Moment hierarchy for the spin-1/2 XXZ model on the spinel lattice, J = (1, 1), Δ = 3

Spins 1/2 with Pauli matrices X, Y, Z sit on the infinite spinel lattice (a pyrochlore lattice coupled to a diamond lattice's sites). Its 3D cell has six sites (A1 to A4, B1, B2), and A2(0,0,1) is A2 shifted by (0,0,1) cells. Each cell's 36 bonds form two symmetry classes:
class 1, J₁ = 1: A1–A2, A1–A2(0,0,1), A1–A3, A1–A3(−1,0,0), A1–A4, A1–A4(0,−1,0), A2–A3, A2–A3(−1,0,−1), A2–A4, A2–A4(0,−1,−1), A3–A4, A3–A4(1,−1,0) (between octahedral sites, making a connected net)
class 2, J₂ = 1: A1–B1(−1,0,0), A1–B1(0,−1,0), A1–B1(0,0,1), A1–B2, A1–B2(−1,1,0), A1–B2(−1,0,−1), A2–B1, A2–B1(−1,0,0), A2–B1(0,−1,0), A2–B2(0,0,−1), A2–B2(−1,0,−1), A2–B2(−1,1,−1), A3–B1, A3–B1(0,−1,0), A3–B1(0,0,1), A3–B2, A3–B2(0,1,0), A3–B2(0,0,−1), A4–B1, A4–B1(−1,0,0), A4–B1(0,0,1), A4–B2(0,1,0), A4–B2(−1,1,0), A4–B2(−1,1,−1) (between octahedral and tetrahedral sites, making a connected net)
H = Σ J (XᵢXⱼ + YᵢYⱼ + Δ ZᵢZⱼ) counts each bond once, with Δ = 3. Bound the ground-state energy per site, e.

Bounds and proved ranges are rounded outwards (lower ends down, upper ends up). Gaps and percentages come from the printed numbers.

Let t₁, t₂ be the means of ⟨XX + YY⟩ over each class and z₁, z₂ those of ⟨ZZ⟩ over each class. Then e = 2t₁ + 4t₂ + 6z₁ + 12z₂. Averaged over spin rotations about z, a bond has ⟨XX⟩ = ⟨YY⟩ = t/2. Squares give a first bound. Products are symmetrized, so that anticommuting strings cancel, and a string outside H is bounded by ±1.
Call A1 site 0 and A2, A3, A4, A2(0,0,1), A3(−1,0,0), A4(0,−1,0), B2, B1(−1,0,0), B1(0,−1,0), B1(0,0,1), B2(−1,1,0), B2(−1,0,−1) sites 1 to 12, with T₁ = X₀X₁+X₀X₂+X₀X₃+X₀X₄+X₀X₅+X₀X₆+Y₀Y₁+Y₀Y₂+Y₀Y₃+Y₀Y₄+Y₀Y₅+Y₀Y₆, T₂ = X₀X₇+X₀X₈+X₀X₉+X₀X₁₀+X₀X₁₁+X₀X₁₂+Y₀Y₇+Y₀Y₈+Y₀Y₉+Y₀Y₁₀+Y₀Y₁₁+Y₀Y₁₂, T₃ = Z₀Z₁+Z₀Z₂+Z₀Z₃+Z₀Z₄+Z₀Z₅+Z₀Z₆ and T₄ = Z₀Z₇+Z₀Z₈+Z₀Z₉+Z₀Z₁₀+Z₀Z₁₁+Z₀Z₁₂. For V = 8.69 + 0.43 T₁ + 0.28 T₂ + T₃ + 0.8 T₄,
  0 ≤ V² = 75.5161 + 7.4734 T₁ + 4.8664 T₂ + 17.38 T₃ + 13.904 T₄ + 0.1849 T₁² + 0.2408 T₁T₂ + 0.86 T₁T₃ + 0.688 T₁T₄ + 0.0784 T₂² + 0.56 T₂T₃ + 0.448 T₂T₄ + T₃² + 1.6 T₃T₄ + 0.64 T₄².
On average T₁ = 6t₁, T₂ = 6t₂, T₃ = 6z₁, T₄ = 6z₂, T₁² ≤ 48 + 12t₁ − 12z₁, T₁T₂ ≤ 36 + 18t₂, T₁T₃ = −6t₁, T₁T₄ = 0, T₂² ≤ 72 − 12z₂, T₂T₃ = 0, T₂T₄ = −6t₂, T₃² ≤ 24 + 12z₁, T₃T₄ ≤ 18 + 18z₂ and T₄² ≤ 36, so 41.8992 t₁ + 30.8448 t₂ + 114.0612 z₁ + 111.2832 z₂ ≥ −174.5449.
Call B1 site 0 and A2, A3, A4, A1(1,0,0), A1(0,1,0), A1(0,0,−1), A2(1,0,0), A2(0,1,0), A3(0,1,0), A3(0,0,−1), A4(1,0,0), A4(0,0,−1) sites 1 to 12, with T₁ = X₀X₁+X₀X₂+X₀X₃+X₀X₄+X₀X₅+X₀X₆+X₀X₇+X₀X₈+X₀X₉+X₀X₁₀+X₀X₁₁+X₀X₁₂+Y₀Y₁+Y₀Y₂+Y₀Y₃+Y₀Y₄+Y₀Y₅+Y₀Y₆+Y₀Y₇+Y₀Y₈+Y₀Y₉+Y₀Y₁₀+Y₀Y₁₁+Y₀Y₁₂ and T₂ = Z₀Z₁+Z₀Z₂+Z₀Z₃+Z₀Z₄+Z₀Z₅+Z₀Z₆+Z₀Z₇+Z₀Z₈+Z₀Z₉+Z₀Z₁₀+Z₀Z₁₁+Z₀Z₁₂. For V = 11.52 + 0.41 T₁ + T₂,
  0 ≤ V² = 132.7104 + 9.4464 T₁ + 23.04 T₂ + 0.1681 T₁² + 0.82 T₁T₂ + T₂².
On average T₁ = 12t₂, T₂ = 12z₂, T₁² ≤ 216 + 36t₁ − 24z₂, T₁T₂ = −12t₂ and T₂² ≤ 108 + 36z₁, so 6.0516 t₁ + 103.5168 t₂ + 36z₁ + 272.4456 z₂ ≥ −277.02.
Multiplying by 0.04405 and 0.02552 and adding gives e ≥ −14.75826 + R, with the remainder R = −0.0001 t₁ − 0.00047 t₂ + 0.05689 z₁ + 0.14517 z₂ (rounded away from zero). Since t₁ ≤ 2, t₂ ≤ 2, z₁ ≥ −1 and z₂ ≥ −1, R ≥ −0.2032. So e ≥ −14.9615.

Any state bounds e from above. These repeat a unit along the given cell vectors, perhaps with commuting or disjoint gates on top, so that interval arithmetic can evaluate them on the infinite lattice.
optimized unit | repeated by | e ≤
18 unentangled spins | (1,0,0) (1,−1,1) (0,1,2) | −6.1327
six spins with 36 commuting gates exp(−iθSᶻSᶻ), one a bond, in local axes | (1,0,0) (0,1,0) (0,0,1) | −6.4420
one 16-site and one 8-site cluster | (1,1,1) (1,0,2) (1,−1,−1) | −6.4038
one 16-site and one 8-site cluster joined by six 4-site gates | (1,1,1) (1,0,2) (1,−1,−1) | −6.4610

The matrix ⟨P†Q⟩ over any list of operators is positive semidefinite in every state. A ground state averaged over symmetries keeps its energy, so entries can be equated under translations and 48 point operations, and many vanish or coincide by spin symmetries and time reversal. Optimizing over the remaining entries, or moments, is a semidefinite program, whose dual certificate is verified in interval arithmetic. Lists are centred on A1 and B1, with 1 included, and reach is the sum of an operator's sites' distances from the centre, in bonds. For example, with A1, A2, B2, A3 as sites 0 to 3, the matrix's real part includes
P \ Q | X₀ | X₁ | X₂ | iZ₀Y₂ | iZ₀Y₃
X₀ | 1 | (1/2)t₁ | (1/2)t₂ | (1/2)t₂ | (1/2)t₁
X₁ | (1/2)t₁ | 1 | ⟨X₁X₂⟩ | 0 | 0
X₂ | (1/2)t₂ | ⟨X₁X₂⟩ | 1 | −z₂ | 0
iZ₀Y₂ | (1/2)t₂ | 0 | −z₂ | 1 | (1/2)t₂
iZ₀Y₃ | (1/2)t₁ | 0 | 0 | (1/2)t₂ | 1

rung | operators added (how many at each centre) | moments | e ≥ | relative gap to −6.4610 | uncertified t₁, t₂, z₁, z₂ | seconds
1 | X, Y, Z to reach 1 (39+39); H's own bond strings to reach 1 (36+36) | 22 | −7.9441 | 23% | −0.34, −0.21, 0.02, −0.55 | <0.1
2 | X, Y, Z to reach 3 (459+477); H's own bond strings to reach 2 (108+90) | 461 | −7.8368 | 21% | −0.37, −0.28, −0.05, −0.47 | 2
3 | other Pauli strings on bonds to reach 2 (216+180) | 688 | −7.3448 | 14% | −0.20, −0.24, 0.10, −0.55 | 4
4 | H's own bond strings to reach 3 (360+378); other Pauli strings on bonds to reach 3 (720+756) | 2971 | −7.3061 | 13% | −0.20, −0.23, 0.11, −0.55 | 36

Starting from rung 3's −7.3448, each group of operators is either dropped or extended by one shell, and the extensions' gains were used to choose rung 4:
operators | e ≥ if dropped | next reach (how many) | moments | e ≥ if extended
X, Y, Z | −7.8366 | not run | – | –
H's own bond strings | −7.4712 | 3 (360+378) | 1728 | −7.3446
other Pauli strings on bonds | −7.8368 | 3 (720+756) | 1933 | −7.3065
Dropping other Pauli strings on bonds costs most, 0.492 or 56% of that rung's gap. Of the extensions that were run, that of other Pauli strings on bonds gains most, 0.0383 or 4.3% of that rung's gap.

Rung 4 raises the −14.9615 worked out above to −7.3061, with a separate certificate that isn't printed. So −7.3061 ≤ e ≤ −6.4610, which is 0.3283 to 1.1734 below the unentangled state's −6.1327. Minimizing and maximizing a mean under rung 3 and e ≤ −6.4610 bounds it too.
symmetry-averaged mean | rung 4, uncertified | best trial state | proved range
t₁ | −0.199 | −0.184 | −0.429 to 0.429
t₂ | −0.230 | −0.067 | −0.552 to 0.047
z₁ | 0.110 | 0.248 | not run
z₂ | −0.554 | −0.609 | −0.948 to −0.262
XX on A1–A2(−1,0,0) (2 steps) | 0.097 | not run | −0.252 to 0.347
XX on A1–B1 (2 steps) | 0.087 | not run | −0.409 to 0.497
XX on A1–B2(0,1,1) (3 steps) | −0.030 | not run | −0.278 to 0.243
XX on A1–A2(1,0,0) (3 steps) | −0.028 | not run | not run

At other values of Δ, rung 3 and a state with commuting gates, its repeating unit and angles chosen afresh for each row, give these bounds, beside the rung's uncertified means:
Δ | e ≥ | e ≤ | relative gap | t₁ | t₂ | z₁ | z₂ | XX on A1–A2(−1,0,0)
0 | −2.8608 | −2.4256 | 18% | −0.03 | −0.70 | −0.03 | −0.08 | 0.32
1 | −3.6140 | −2.8414 | 27% | −0.16 | −0.52 | −0.08 | −0.26 | 0.23
2 | −5.3503 | −4.5507 | 18% | −0.20 | −0.24 | 0.10 | −0.55 | 0.11
4 | −9.3404 | −8.3755 | 12% | −0.20 | −0.24 | 0.10 | −0.55 | 0.11
5 | −11.3364 | −10.3298 | 9.7% | −0.20 | −0.24 | 0.10 | −0.55 | 0.11
7 | −15.3300 | −14.2698 | 7.4% | −0.21 | −0.23 | 0.11 | −0.55 | 0.10